The saturation field of the spin-(1, 2) Heisenberg chain with single-ion anisotropy

Each cell n ∈ ℤ has spins aₙ and bₙ of lengths 1 and 2 (ħ = 1), and

H = H₀ − h Sᶻ_total, with H₀ = Σₙ [aₙ·bₙ + bₙ·aₙ₊₁ − (aᶻₙ)² − (bᶻₙ)²].

Bracket h_sat, the least h at which the polarized state is a ground state.

Bounds and percentage ranges are rounded outwards (lower ends down, upper ends up), but values after ≈ are rounded to the nearest. Excesses come from the printed numbers.

The polarized state has ⟨H₀⟩ = 2 × 2 − 1 − 4 = −1 per cell. A magnon (one spin lowered by a step) of momentum k costs an eigenvalue of h + T, where the Hermitian matrix T has

T_aa = −3, T_bb = 1, T_ab = √2 (1 + e^(−ik)).

With u = cos k, det(h + T) = h² − 2h − 4u − 7. This is h² − 2h − 11 at k = 0 and (h − 3)(h + 1) at k = π. Over all k, the largest root in h occurs at k = 0. Below it a magnon lowers the energy, so h_sat ≥ h₁ = 1 + 2√3 ≈ 4.46410.

For each spin let ν = s − Sᶻ and β = S⁺/√(2s). Then, summing the quadratic form over sites, H = const + β†(h + T)β + V, with

V = Σₙ [ν(aₙ)ν(bₙ) + ν(bₙ)ν(aₙ₊₁) + (h − 5) ν(aₙ)(ν(aₙ) − 1)/2 + (h − 3) ν(bₙ)(ν(bₙ) − 1)/4].

Magnons attract through ν(aₙ)(ν(aₙ) − 1), so h₁ might not suffice.

N magnons that change H₀ by E prove h_sat ≥ −E/N. A site named twice is lowered twice. On Bloch sums of the magnon pairs a₁a₁, a₁b₁, a₁a₂ and b₁a₂ with momentum 0, H₀ changes by [[−8, √2, 0, √2], [√2, −1, √2, 0], [0, √2, −6, √2], [√2, 0, √2, −1]], with lowest level at most −8.6512, so h_sat ≥ 4.3256, not yet above h₁. Each row below limits the span from the first magnon to the last, in sites ordered a₁, b₁, a₂, …, which cramps the larger N.

N | greatest span | states | momentum | mean span | h_sat ≥ | above h₁?
2 | 48 | 98 | 0 | 3.3 | 4.4778 | yes
3 | 24 | 649 | 0 | 10.9 | 4.4708 | yes
4 | 12 | 885 | 0 | 7.3 | 4.4469 | no
5 | 8 | 872 | 0 | 6.1 | 4.3403 | no
6 | 6 | 662 | 0 | 4.3 | 4.2685 | no

The two magnons favour a₁a₁ (37%), a₁a₂ (13%) and a₁a₃ (8.2%), with the rest spread over other configurations.

From above, H is the sum of the translates of

K = a₁·b₁ + b₁·a₂ − (1/2) [(aᶻ₁)² + (aᶻ₂)²] − (bᶻ₁)² − h[(1/2) (aᶻ₁ + aᶻ₂) + bᶻ₁],

whose polarized state lies below all its states with 1, 2, 3 and 4 magnons beyond h ≈ 4.464, 4.5074, 4.221 and 4.239 respectively (no larger number needs more than the highest of these), so h_sat ≤ 4.508. Longer runs of sites, and added terms that cancel between translates, give these upper bounds:

best cluster tried of each length | equal shares | best terms added | excess over 4.4778 | time
a₁b₁a₂ | 4.508 | 4.508 | 0.67% | 0.05 s
a₁…b₂ | 6.577 | 4.506 | 0.63% | 0.2 s
a₁…a₃ | 6.370 | 4.499 | 0.47% | 0.8 s

So 4.4778 ≤ h_sat ≤ 4.499, which exceeds h₁ by 0.30 to 0.79%. The lower bound comes from the row with N = 2 and greatest span 48, and the upper from the row a₁…a₃, by separate certificates that are not printed.

With coupling g on (aᶻₙ)² + (bᶻₙ)², and 2, 3 and 4 magnons kept within spans of only 32, 16 and 10 sites, which can understate or hide their binding:

g | h₁ | reached at | from 2 to 4 magnons | best upper bound on a₁…a₃
−0.25 | (10 + 3√17)/4 ≈ 5.5923 | k = 0 | not needed | 5.5924
−0.5 | (4 + √41)/2 ≈ 5.2016 | k = 0 | not needed | 5.2016
−1.5 | √57/2 ≈ 3.7749 | k = 0 | 4.2781 (N = 2) | 4.2937
−2 | −1 + √17 ≈ 3.1231 | k = 0 | 4.2079 (N = 2) | 4.2135
−3 | −3 + 2√6 ≈ 1.8990 | k = 0 | 4.1423 (N = 2) | 4.1436